Casimir bounds for a Heisenberg magnet in a field on the infinite square–octagon lattice

Site i has spin sᵢ and spin vector Sᵢ (ħ = 1), for which its name also stands. Letters name the sites of a cell, subscripts give the cell's coordinates, and H is the sum of h over all translations. Enclose the ground-state energy per cell, e₀, for
  (a) h = 2a₀₀·b₀₀ + 2b₀₀·c₀₀ + 2c₀₀·d₀₀ + 2a₀₀·d₀₀ + a₁₀·c₀₀ + b₀₁·d₀₀ − 3(a₀₀ᶻ + b₀₀ᶻ + c₀₀ᶻ + d₀₀ᶻ), with all spins 1/2
  (b) h = 2a₀₀·b₀₀ + 2b₀₀·c₀₀ + 2c₀₀·d₀₀ + 2a₀₀·d₀₀ + a₁₀·c₀₀ + b₀₁·d₀₀ − 5(a₀₀ᶻ + b₀₀ᶻ + c₀₀ᶻ + d₀₀ᶻ), with all spins 1

Bounds are rounded outwards (lower ones down, upper ones up). Percentages come from the rounded numbers as printed.

(a) Giving each term its own lowest eigenvalue, e₀ ≥ −27/2. Larger blocks can do better, and the addition of angular momenta solves some of them. Translates of a term count as the same term.

If the spins of two groups of sites add up to p ≥ q, the scalar product of their spin vectors is at least −q(p + 1). Two groups of sites whose spins add up to p and q have, at total spin S, a scalar product of at least [S(S+1) − p(p+1) − q(q+1)]/2. When a block's field μ equals one of its allowed values of S, S(S+1)/2 − μS is least there. Allowing single bonds to take shares of the field, write h as the sum of the left sides in
  a₁₀·c₀₀ − (c₀₀ + a₁₀)ᶻ ≥ (2 − 2·(3/4))/2 − 1 = −3/4
  2[a₀₀·b₀₀ − (a₀₀ + b₀₀)ᶻ] ≥ 2[(2 − 2·(3/4))/2 − 1] = −3/2
  2a₀₀·d₀₀ ≥ −2·(1/2)·(3/2) = −3/2
  b₀₁·d₀₀ − (d₀₀ + b₀₁)ᶻ ≥ −3/4
  2b₀₀·c₀₀ ≥ −3/2
  2[c₀₀·d₀₀ − (c₀₀ + d₀₀)ᶻ] ≥ −3/2
The shared terms add up: −1 − 2 = −3 for a₀₀ᶻ, c₀₀ᶻ, d₀₀ᶻ; −2 − 1 = −3 for b₀₀ᶻ. So e₀ ≥ −15/2 = −7.5.

Allowing stars (a site with some of its neighbours), write h as the sum of the left sides in
  (1/3)[a₁₀·c₀₀ − (c₀₀ + a₁₀)ᶻ] ≥ (1/3)[(2 − 2·(3/4))/2 − 1] = −1/4
  (4/3)[a₀₀·b₀₀ − (a₀₀ + b₀₀)ᶻ] ≥ (4/3)[(2 − 2·(3/4))/2 − 1] = −1
  (4/3)[a₀₀·d₀₀ − (a₀₀ + d₀₀)ᶻ] ≥ −1
  (1/3)[b₀₁·d₀₀ − (d₀₀ + b₀₁)ᶻ] ≥ −1/4
  (4/3)[b₀₀·c₀₀ − (b₀₀ + c₀₀)ᶻ] ≥ −1
  (4/3)[c₀₀·d₀₀ − (c₀₀ + d₀₀)ᶻ] ≥ −1
  (1/3)a₁₀·(c₀₀ + b₁₀ + d₁₀) ≥ −(1/3)·(1/2)·(5/2) = −5/12
  (1/3)b₀₁·(d₀₀ + a₀₁ + c₀₁) ≥ −5/12
  (1/3)c₀₀·(b₀₀ + d₀₀ + a₁₀) ≥ −5/12
  (1/3)d₀₀·(a₀₀ + c₀₀ + b₀₁) ≥ −5/12
Here 1/3 + 1/3 + 1/3 = 1 for a₁₀·c₀₀, b₀₁·d₀₀; −1/3 − 4/3 − 4/3 = −3 for a₀₀ᶻ, c₀₀ᶻ; 4/3 + 1/3 + 1/3 = 2 for a₀₀·b₀₀, a₀₀·d₀₀, b₀₀·c₀₀, c₀₀·d₀₀; −4/3 − 1/3 − 4/3 = −3 for b₀₀ᶻ, d₀₀ᶻ. So e₀ ≥ −37/6 ≥ −6.1667.

Allowing bipartite blocks (two groups with every bond between them), write h as the sum of the left sides in
  a₁₀·c₀₀ − (c₀₀ + a₁₀)ᶻ ≥ −3/4
  b₀₁·d₀₀ − (d₀₀ + b₀₁)ᶻ ≥ −3/4
  2[(a₀₀ + c₀₀)·(b₀₀ + d₀₀) − (a₀₀ + b₀₀ + c₀₀ + d₀₀)ᶻ] ≥ 2[(2 − 2·2)/2 − 1] = −4
Here −1 − 2 = −3 for a₀₀ᶻ, c₀₀ᶻ, b₀₀ᶻ, d₀₀ᶻ. So e₀ ≥ −11/2 = −5.5.

For an upper bound, take the state, repeated in every cell, with
  a₀₀ + c₀₀ (spin 1) and b₀₀ + d₀₀ (spin 1) coupled to spin 1 up, with scalar product −1 and ⟨a₀₀ᶻ⟩ = ⟨b₀₀ᶻ⟩ = ⟨c₀₀ᶻ⟩ = ⟨d₀₀ᶻ⟩ = 1/4
In a group of sites at its largest spin p, Sᵢ acts as sᵢ/p times the group's spin, and an inner bond gives sᵢsⱼ. The moments follow from a rule: if spins p and q are coupled to total spin S with Sᶻ = S, the first has the mean z component [S(S+1) + p(p+1) − q(q+1)]/(2S + 2). A bond between separate factors of the state gives ⟨Sᵢᶻ⟩⟨Sⱼᶻ⟩. This gives ⟨h⟩ = 2·(−1/4) + 2·(−1/4) + 2·(−1/4) + 2·(−1/4) + (1/4)·(1/4) + (1/4)·(1/4) − 3 = −39/8 = −4.875.

Hence −5.5 ≤ e₀ ≤ −4.875, a gap of 13% of the trial energy's depth below the spectrum's mean (at 0).

(b) Term by term, e₀ ≥ −40.

Allowing single bonds to take shares of the field, write h as the sum of the left sides in
  a₁₀·c₀₀ − (c₀₀ + a₁₀)ᶻ ≥ (2 − 2·2)/2 − 1 = −2
  2[a₀₀·b₀₀ − (a₀₀ + b₀₀)ᶻ] ≥ −4
  2[a₀₀·d₀₀ − (a₀₀ + d₀₀)ᶻ] ≥ −4
  b₀₁·d₀₀ − (d₀₀ + b₀₁)ᶻ ≥ −2
  2[b₀₀·c₀₀ − (b₀₀ + c₀₀)ᶻ] ≥ −4
  2[c₀₀·d₀₀ − (c₀₀ + d₀₀)ᶻ] ≥ −4
Here −1 − 2 − 2 = −5 for a₀₀ᶻ, c₀₀ᶻ; −2 − 1 − 2 = −5 for b₀₀ᶻ, d₀₀ᶻ. So e₀ ≥ −20. Allowing stars gains nothing.

Allowing bipartite blocks, write h as the sum of the left sides in
  a₁₀·c₀₀ − (c₀₀ + a₁₀)ᶻ ≥ −2
  b₀₁·d₀₀ − (d₀₀ + b₀₁)ᶻ ≥ −2
  2[(a₀₀ + c₀₀)·(b₀₀ + d₀₀) − 2(a₀₀ + b₀₀ + c₀₀ + d₀₀)ᶻ] ≥ 2[(6 − 2·6)/2 − 4] = −14
Here −1 − 2·2 = −5 for a₀₀ᶻ, c₀₀ᶻ, b₀₀ᶻ, d₀₀ᶻ. So e₀ ≥ −18.

For an upper bound, take the state, repeated in every cell, with
  a₀₀ + c₀₀ (spin 2) and b₀₀ + d₀₀ (spin 2) coupled to spin 2 up, with scalar product −3 and ⟨a₀₀ᶻ⟩ = ⟨b₀₀ᶻ⟩ = ⟨c₀₀ᶻ⟩ = ⟨d₀₀ᶻ⟩ = 1/2
This gives ⟨h⟩ = 2·(−3/4) + 2·(−3/4) + 2·(−3/4) + 2·(−3/4) + (1/2)·(1/2) + (1/2)·(1/2) − 5·2 = −31/2 = −15.5.

Hence −18 ≤ e₀ ≤ −15.5, a gap of 16% of the trial energy's depth below the spectrum's mean (at 0).